Bounds on the magnetization curve of the spin-1 Heisenberg antiferromagnet on a six-coordinated hexagonal net, J = (1, 3/4)

Spins 1 sit on an infinite six-coordinated hexagonal net. Its 3D cell has six sites (A1 to A6), and A2(0,−1,0) is A2 shifted by (0,−1,0) cells. Each cell's 18 bonds form two symmetry classes:
class 1, J₁ = 1: A1–A2(0,−1,0), A1–A5, A2–A3, A3–A4, A4–A6(0,1,−1), A5–A6 (making chains)
class 2, J₂ = 3/4: A1–A2, A1–A2(1,−1,0), A1–A5(1,0,0), A1–A5(−1,−1,0), A2–A3(0,−1,0), A2–A3(1,1,0), A3–A4(1,0,0), A3–A4(−1,−1,0), A4–A6(0,0,−1), A4–A6(−1,1,−1), A5–A6(0,−1,0), A5–A6(1,1,0) (making separate nets)
H = Σ J Sᵢ·Sⱼ − h Σ Sᶻᵢ counts each bond once, with ħ = 1. Bound the ground-state energy per site e at every h ≥ 0, and the field h* at which all spins become polarized.

Decimal bounds and ranges are rounded outwards (lower ends down, upper ends up). Gaps come from the rounded bounds.

Let c₁, c₂ be the mean of ⟨S·S⟩ over each class, and m that of ⟨Sᶻ⟩. Then e = c₁ + (3/2)c₂ − hm. A piece with total spin T has Tᶻ ≤ T, so any rising line under its levels, plotted against T, is an operator inequality in Tᶻ. Averaged over the piece's symmetry copies, it holds for these means in any state. S₁, S₂, … are a piece's spins as listed, and a sum of spins shares its letter with its quantum number.

The bond A1–A2(0,−1,0) has levels −2, −1, 1 at T = 0, 1, 2, so c₁ ≥ max[−2, 2m − 2, 4m − 3].
The bond A1–A2 likewise gives c₂ ≥ max[−2, 2m − 2, 4m − 3].
(a) On the square {A1, A6, A5, A5(−1,−1,0)} (opposite corners first), K = S₁+S₂, L = S₃+S₄ and T = K+L give K·L = (1/2)T(T+1) − (1/2)L(L+1) − (1/2)K(K+1). Its lowest level for each T is −6, −5, −3, 0, 4 at T = 0, 1, 2, 3, 4, and Tᶻ averages to 4m. So
  2c₁ + 2c₂ ≥ max[−6, 4m − 6, 8m − 7, 12m − 9, 16m − 12].
(b) On the six-arm star {A1, A2, A5, A2(0,−1,0), A5(1,0,0), A2(1,−1,0), A5(−1,−1,0)}, K = S₂+…+S₇ and T = S₁+K give S₁·K = (1/2)T(T+1) − (1/2)K(K+1) − 1. Its lowest level for each T is −2, −3, −4, −5, −6, −7, −1, 6 at T = 0, 1, 2, 3, 4, 5, 6, 7, and Tᶻ averages to 7m. So
  2c₁ + 4c₂ ≥ max[−7, 42m − 37, 49m − 43].

Minimizing e under these, with c₁ ≤ 1, c₂ ≤ 1 and |m| ≤ 1, gives a broken line:
h | optimal c₁, c₂ | optimal m | e ≥
0 to 1/2 | −2, −3/4 | 0 | −25/8
1/2 to 2 | −3/2, −1 | 1/4 | −3 − (1/4)h
2 to 5 | −5/6, −4/3 | 1/3 | −17/6 − (1/3)h
5 to 8 | −1/2, −1 | 1/2 | −2 − (1/2)h
8 to 10 | 0, 0 | 3/4 | −(3/4)h
above 10 | 1, 1 | 1 | 5/2 − h
As e is concave in h, and its slope is at least −1, only the corners need proof, each by a positive combination of the inequalities. For example:
  h = 0: e = (1/4)c₁ + (3/4)(c₁ + 2c₂) ≥ −1/2 − 21/8 = −25/8
  h = 5: e = (1/2)(c₂ − 2m) + (c₁ + c₂ − 4m) ≥ −1 − 7/2 = −9/2
  h = 10: e = (c₁ − 4m) + (3/2)(c₂ − 4m) ≥ −3 − 9/2 = −15/2

Trial states give upper bounds. In the cone state the spins have azimuth 0° at A1, 180° at A2, 0° at A3, 180° at A4, 180° at A5, 0° at A6 in every cell, and one polar angle θ. So e ≤ −(5/2) sin²θ + (5/2) cos²θ − h cos θ, which is least at cos θ = (1/10)h, up to 1.
State 1 has A1, A3 and A6 down and the rest up: c₁ = −1, c₂ = −1 and m = 0, so e ≤ −5/2.
State 2 has all spins up: c₁ = 1, c₂ = 1 and m = 1, so e ≤ 5/2 − h.

The pieces are added one at a time below. Gaps are relative to 2.500, the size of the trial energy at h = 0. The last column is what the inequalities allow once e is at most the trial energy, before that is rounded.
h | e ≥ from bonds | with (a) | with (b) | e ≤ | gap | m over its saturated value
0 | −5.000 | −4.000 | −3.125 | −2.500 (state 1) | 25% | ≤ 0.40
2 | −5.000 | −4.000 | −3.500 | −2.700 (cone) | 32% | ≤ 0.55
4 | −5.000 | −4.250 | −4.167 | −3.300 (cone) | 35% | 0.05 to 0.68
6 | −5.500 | −5.000 | −5.000 | −4.300 (cone) | 28% | 0.21 to 0.80
8 | −6.500 | −6.000 | −6.000 | −5.700 (cone) | 12% | 0.40 to 0.90

Above h = 10 the lower bound equals the polarized state's energy, so h* ≤ 10. The cone is lower than that state up to h = 10. So h* = 10 exactly.